A Landau-level droplet of seven spin-polarized fermions at L = 54 with V₁ and V₃ repulsion: bounds from smaller clusters

Seven spin-polarized fermions in the plane are restricted to one Landau level, with orbitals of angular momentum 0, 1, 2, … and total angular momentum L = 54, which leaves 2,738 states. A pair of relative angular momentum m (odd) has the energy V_m = 1 at m = 1, 0.25 at m = 3 and 0 beyond. Bound the least interaction energy E.

Bounds are rounded outwards (lower ones down, upper ones up), the certificate's constant down, and the first term of each S(x) up. Gaps come from the printed numbers.

The energy is Σ V_m n_m, where n_m ≥ 0 is the mean number of pairs with that m, so conditions on the n_m bound it from below. The m of the 21 pairs sum to 7/2 times the part of L that isn't in the centre of mass, so Σ m n_m ≤ 7·54/2 = 189, a mean m ≤ 9. That allows n₅ = 21, so it gives only E ≥ 0.

The guiding-centre structure factor at wave number √x is a mean square. Averaged over directions, that says S(x) = 3.5 exp(x/2) + Σ n_m L_m(x) ≥ 0, with Laguerre's L_m. With the first term rounded up, that optimum has S(0.7) ≈ 4.97 + 21·(−0.573) ≈ −7.1. Imposing it at 19 points up to x = 5 gives 0.42, at n₃ ≈ 1.69, n₅ ≈ 12.06, n₁₇ ≈ 7.11 and n₁₉ ≈ 0.142 (rounded afterwards). The rounded certificate is V_m ≥ 0.4425 − 0.0235 m + 0.744 L_m(0.4) + 0.216 L_m(1) for m = 1, 3, …, 53, so E ≥ 21·0.4425 − 0.0235·189 − 0.744·4.28 − 0.216·5.78 ≥ 0.41. The unrounded certificate, which isn't printed, proves the stronger 0.42.

Clusters give another bound. Let e_k(M) be the least energy of k particles with angular momentum M. Any k of the seven have the same energy per pair as the whole, and a mean internal M ≤ 54(k − 1)/6, so the lower convex hull of e_k over all M ≤ 54 bounds that energy. Only M near the mean are listed, but the hull also takes in the others, bounded by diagonalization or by the hull for k − 1.
k = 3, mean M ≤ 18: the bound on e₃(15) is already 0, so there is no gain.
k = 4, mean M ≤ 27: for M = 22 to 32, e₄ ≥ 0.2095, 0.2095, 0.2095, 0.2095, 0.0564, 0.0564, 0.0549, 0.0549, 0, 0, 0. The hull rests on M = 26 and 30, so E ≥ (21/6)·[(3/4)·0.0564 + (1/4)·0] ≥ 0.14.
k = 5, mean M ≤ 36: for M = 31 to 41, e₅ ≥ 0.7312, 0.6718, 0.6598, 0.5615, 0.4148, 0.4148, 0.3499, 0.3499, 0.3431, 0.1825, 0.1825. The hull rests on M = 35 and 40, so E ≥ (21/10)·[(4/5)·0.4148 + (1/5)·0.1825] ≥ 0.77.

From above, the best single configuration, in the orbitals 0, 6, 7, 8, 9, 10, 14, has n₁, n₃, …, n₁₅ ≈ 2.48, 3.67, 3.52, 2.14, 1.44, 1.26, 1.66, 1.81 and, from all its unrounded n_m, E ≤ 3.40. Diagonalization gives 1.01, 4.32, 4.16, 2.56, 1.56, 1.21, 1.16, 1.22 and E ≤ 2.09.
bound | largest matrix | E ≥ | gap/2.09 | time
pairs | 1 | 0.00 | 100% | –
pairs and S(x) | 1 | 0.42 | 80% | 80 ms
k = 3 | 44 | 0.00 | 100% | 20 ms
k = 4 | 206 | 0.14 | 93% | 40 ms
k = 5 | 1469 | 0.77 | 63% | 3 s

For L = 51 to 56, the best of these methods, rerun at each L (reaching k = 5, 5, 5, 5, 5 and 4, with clusters capped at 1,600 states), put E in [1.00, 2.13], [0.91, 2.13], [0.83, 2.13], [0.77, 2.09], [0.70, 2.09], [0.25, 1.76].